Casimir inequalities for the spin-1 Heisenberg chain of bow ties

Each cell n ∈ ℤ has spins aₙ, bₙ, cₙ, dₙ and fₙ of length 1 (ħ = 1), and

H = Σₙ [aₙ·cₙ + bₙ·cₙ + cₙ·dₙ + cₙ·fₙ + 2 (aₙ·bₙ + dₙ·fₙ + dₙ·aₙ₊₁ + fₙ·bₙ₊₁)].

Bound the ground-state energy per cell, e, in exact rationals by adding angular momenta.

Bounds and percentage ranges are rounded outwards (lower ends down, upper ends up), but a fraction's decimal after ≈ is rounded to the nearest. The gap and percentages come from the printed bounds.

Averaged over n, let x = ⟨aₙ·cₙ + bₙ·cₙ + cₙ·dₙ + cₙ·fₙ⟩/4, y = ⟨aₙ·bₙ + dₙ·fₙ⟩/2 and z = ⟨dₙ·aₙ₊₁ + fₙ·bₙ₊₁⟩/2, so that e = 4x + 4y + 4z. A block here is two groups of spins, with one coupling inside each and one between them. The pairs in a group of total length A add up to [A(A + 1) − Σs(s + 1)]/2, and groups of lengths A ≥ B have a scalar product in [−B(A + 1), AB]. A block's lowest level, averaged over its images under the lattice's symmetries, is a linear inequality on the means, and a linear program combines these.

Single bonds give x ≥ −2, y ≥ −2 and z ≥ −2, so e ≥ −8 − 8 − 8 = −24.

Blocks of three spins:
- With a₁ + b₁ of length 0, 1 or 2, c₁·(a₁ + b₁) + 2 a₁·b₁ is at least 0 − 4 = −4, −2 − 2 = −4 or −3 + 2 = −1, so x + y ≥ −2 (the last optimum had −4).
Then e = 4(x + y) + 4z ≥ −8 − 8 = −16. An optimal point is x = −1, y = −1, z = −2. Such blocks of four, five or six gain nothing in x, y and z alone.

Bring in the uncoupled p = ⟨dₙ·bₙ₊₁ + fₙ·aₙ₊₁⟩/2 and q = ⟨cₙ·aₙ₊₁ + cₙ·bₙ₊₁ + dₙ·cₙ₊₁ + fₙ·cₙ₊₁⟩/4, which must cancel in the end:
- With c₁ + f₁ + a₂ of length 0, 1, 2 or 3, 3 d₁·(c₁ + f₁ + a₂) + c₁·f₁ + c₁·a₂ + f₁·a₂ is at least 0 − 3 = −3, −6 − 2 = −8, −9 + 0 = −9 or −12 + 3 = −9, so 4x + 3y + 3z + p + q ≥ −9.
- With c₁ + f₁ of length 0, 1 or 2, −2 a₂·(c₁ + f₁) + c₁·f₁ is at least 0 − 2 = −2, −2 − 1 = −3 or −4 + 1 = −3, so x − 2p − 2q ≥ −3.
- d₁·(f₁ + a₂) ≥ −1×(2 + 1), so y + z ≥ −3.
Then e = (8/9)(4x + 3y + 3z + p + q) + (4/9)(x − 2p − 2q) + (4/3)(y + z) ≥ −8 − 4/3 − 4 = −40/3 ≈ −13.3333. An optimal point is x = −1/3, y = −1, z = −2, p = 1, q = 1/3.

All two-group blocks of up to six among seven consecutive spins (ordered a₁, b₁, c₁, d₁, f₁, a₂, …), with 12 unknowns, stay at −40/3. The uncoupled p and q were picked with hindsight, by trying subsets of the means in this program's certificate.

From above, take products of blocks in which two groups at full length are coupled to their least total spin. The projection theorem gives the moments, and a bond between blocks has their product. Periods of 1 and 2 cells were searched.
- Single spins, repeated every cell: point a₁, c₁, f₁ up and b₁, d₁ down. Then x = (−2×1 + 2×1)/4 = 0, y = −1 and z = −1, so e ≤ −8.
- Pairs: nothing lower was found.
- Up to five spins, repeated every cell: couple d₁ + b₂ (spin 2) with f₁ + a₂ (spin 2) to a singlet, so that, for example, ⟨d₁·f₁⟩ = −3/2; point c₁ up. Then x = 0, y = −3/2 and z = −3/2, so e ≤ −12.

Numerically, locally translation-invariant density matrices on 7 spins certify e ≥ −12.580 (0.3 s for the best cluster tried), and a matrix-product state of bond dimension 32 certifies e ≤ −12.469 (4 s). The gap between the rational bounds −40/3 and −12 is 1.33, about 11% of |e| ≈ 12.469. By the numerical bounds, the rational lower bound's own error is 56 to 65% of that gap.

The matrix-product state has x = −0.269, y = −1.323, z = −1.525, p = 0.901 and q = 0.219 (uncertified). Its excess over −40/3 is the sum of each inequality's slack times its multiplier:

inequality | slack | multiplier | product
4x + 3y + 3z + p + q ≥ −9 | 0.500 | 8/9 | 0.444
x − 2p − 2q ≥ −3 | 0.491 | 4/9 | 0.218
y + z ≥ −3 | 0.152 | 4/3 | 0.203

These products, from the rounded means, add up to 0.865.

With coupling J on the y and z bonds, e = 4x + 2Jy + 2Jz. Keep to coupled pairs. Other blocks then matter too:
- c₁·(a₁ + b₁ + d₁ + f₁) ≥ −1×(4 + 1), so x ≥ −5/4.
- With a₁ + b₁ of length 0, 1 or 2, 2 c₁·(a₁ + b₁) + a₁·b₁ is at least 0 − 2 = −2, −4 − 1 = −5 or −6 + 1 = −5, so 4x + y ≥ −5.
- d₁·(c₁ + a₂) ≥ −1×(2 + 1), so x + z ≥ −3.

J | optimal x, y, z | e ≥
0 to 2/5 | −5/4, 0, −7/4 | −5 − (7/2)J
2/5 to 4 | −1, −1, −2 | −4 − 6J